When does the finite-range well −r² ln r first bind in the d wave? Pointwise and averaged bounds

Take H = −∇² − g v(r) (ħ = 1, mass ½) in the continuum in three dimensions, with v(r) = −r² ln r for r < 1 and v = 0 beyond. Bound states with ℓ = 2 appear at g = g₁, g₂, …. Write the radial function at zero energy as r²f, and bound g₁ by iterating from f₀ = 1. Compare the start 1 − 5r²/7, and the case of ℓ = 3.

Bounds are rounded outwards (lower ones down, upper ones up), and Temple's parameter ρ is rounded down. Errors and gaps come from the printed numbers.

Let h = Gf be the bounded solution of −h″ − 6h′/r = v f on r ≤ 1 with h′(1) = −5h(1), which joins on to the radial function 1/r³ outside. G has a positive kernel and eigenvalues 1/gⱼ, so g₁ lies between the extremes of f/Gf for any positive f (Collatz–Wielandt). Put fₙ₊₁ = Gfₙ.

v f₀ = −r² ln(r)
f₁ = 1/80 − 13r⁴/1296 + r⁴ ln(r)/36
f₀/f₁ has its minimum 1/(1/80) = 80 at r = 0, and has its maximum 1/(1/405) = 405 at r = 1.
v f₁ = −r² ln(r)/80 + 13r⁶ ln(r)/1296 − r⁶ ln²(r)/36
f₂ = 107/1036800 − 13r⁴/103680 + r⁴ ln(r)/2880 + 1097r⁸/30371328 − 179r⁸ ln(r)/876096 + r⁸ ln²(r)/3744
f₁/f₂ has its minimum (1/80)/(107/1036800) = 12960/107 ≈ 121.12 at r = 0, and has its maximum (1/405)/(62/4448925) = 10985/62 ≈ 177.18 at r = 1. Then f₃ and f₄ are found in the same way, but not written out.

G is symmetric, so aᵢ₊ⱼ = ∫₀¹ r⁶ v fᵢ fⱼ dr depends only on i + j, and each aₖ/aₖ₊₁ is a Rayleigh quotient above g₁.
a₀ = 1/81 ≈ 0.01234568
a₁ = 1/6480 − 1/16848 − 1/39546 = 62/889785 ≈ 0.00006967975, a₀/a₁ = 10985/62 ≈ 177.1774
a₂ ≈ 4.434276×10⁻⁷, a₁/a₂ ≈ 157.1390
a₃ ≈ 2.906069×10⁻⁹, a₂/a₃ ≈ 152.5867
a₄ ≈ 1.920527×10⁻¹¹, a₃/a₄ ≈ 151.3162

Temple's inequality needs a number ρ ≤ g₂. Here Tr G = ∫₀¹ r v dr/5 = 1/80 = 0.0125, so g₁ ≤ a₁/a₂ ≤ 157.2 gives g₂ ≥ 1/(1/80 − 1/157.2) ≥ 162. Likewise Tr G² = 13/259200 ≈ 0.000050154 gives g₂ ≥ 321. With ρ = 321, g₁ ≥ (ρaₖ₊₁ − aₖ)/(ρaₖ₊₂ − aₖ₊₁) if the numerator is positive, and k = 0 gives about 0.0100215/0.0000726605. The row for fₙ gives the extremes of fₙ₋₁/fₙ, and then Temple's lower and Rayleigh's upper bound from the unrounded moments up to a₂ₙ, each pair with its relative gap.

iterate | least ratio | greatest | gap/g₁ | Temple | Rayleigh | gap/g₁
f₁ | 80 | 405 | 216% | 137 | 157.2 | 13%
f₂ | 121 | 178 | 38% | 150.18 | 151.32 | 0.76%
f₃ | 139 | 157.2 | 12% | 150.710 | 150.816 | 0.070%
f₄ | 146.7 | 152.6 | 3.9% | 150.7560 | 150.7666 | 0.0070%

A validated node count gives 150.76100 < g₁ < 150.76101, and g₂ ≈ 473.2. Measured from the middle of that interval, the last step divided the least ratio's error by 2.9 and Rayleigh's by 9.8. Knowing g₂ ≥ 473 would raise Temple's bound at f₂ to 150.718, and cut its error from 0.39% to 0.029%.

Starting instead from f₀ = 1 − 5r²/7:
v f₀ = −r² ln(r) + 5r⁴ ln(r)/7
f₁ = 43/5040 − 13r⁴/1296 + r⁴ ln(r)/36 + 85r⁶/30492 − 5r⁶ ln(r)/462
f₀/f₁ has an interior minimum just above 114 at r ≈ 0.30, and has its maximum (2/7)/(442/343035) = 49005/221 ≈ 221.74 at r = 1. Then f₂ is found in the same way, but not written out.
a₀ = 1/81 − 10/847 + 25/8281 = 288796/81162081 ≈ 0.003558263
a₁ ≈ 0.00002269230, a₀/a₁ ≈ 156.8048
a₂ ≈ 1.488636×10⁻⁷, a₁/a₂ ≈ 152.4369
So a₁/a₂ gives g₁ ≤ 152.5, an error of 1.2% instead of 4.3%, and f₁/f₂ lies between 134 and 164, a gap of 20% instead of 38%.

For ℓ = 3, the radial function is r³f, −h″ − 8h′/r = v f with h′(1) = −7h(1), and aᵢ₊ⱼ = ∫₀¹ r⁸ v fᵢ fⱼ dr. From f₀ = 1:
v f₀ = −r² ln(r)
f₁ = 1/112 − 15r⁴/1936 + r⁴ ln(r)/44
f₀/f₁ has its minimum 1/(1/112) = 112 at r = 0, and has its maximum 1/(1/847) = 847 at r = 1.
v f₁ = −r² ln(r)/112 + 15r⁶ ln(r)/1936 − r⁶ ln²(r)/44
f₂ = 151/3035648 − 15r⁴/216832 + r⁴ ln(r)/4928 + 4837r⁸/209088000 − 239r⁸ ln(r)/1742400 + r⁸ ln²(r)/5280
f₁/f₂ has its minimum (1/112)/(151/3035648) = 27104/151 ≈ 179.50 at r = 0, and has its maximum (1/847)/(74/20010375) = 23625/74 ≈ 319.26 at r = 1.
a₀ = 1/121 ≈ 0.008264463
a₁ = 1/13552 − 1/29040 − 1/74250 = 74/2858625 ≈ 0.00002588657, a₀/a₁ = 23625/74 ≈ 319.2568
a₂ ≈ 9.6183788×10⁻⁸, a₁/a₂ ≈ 269.1365
a₃ ≈ 3.7560814×10⁻¹⁰, a₂/a₃ ≈ 256.0748
a₄ ≈ 1.4918491×10⁻¹², a₃/a₄ ≈ 251.7735
Tr G² = 15/758912 ≈ 0.000019765 and g₁ ≤ a₁/a₂ ≤ 269.2 allow ρ = 409. Temple's quotient at f₂ is about (5.74399×10⁻⁸)/(2.34558×10⁻¹⁰), so the moments give 244.8 ≤ g₁ ≤ 251.8, while f₁/f₂ lies between 179 and 320. These gaps are 2.8% and 57% of the node count's g₁ ≈ 249.3.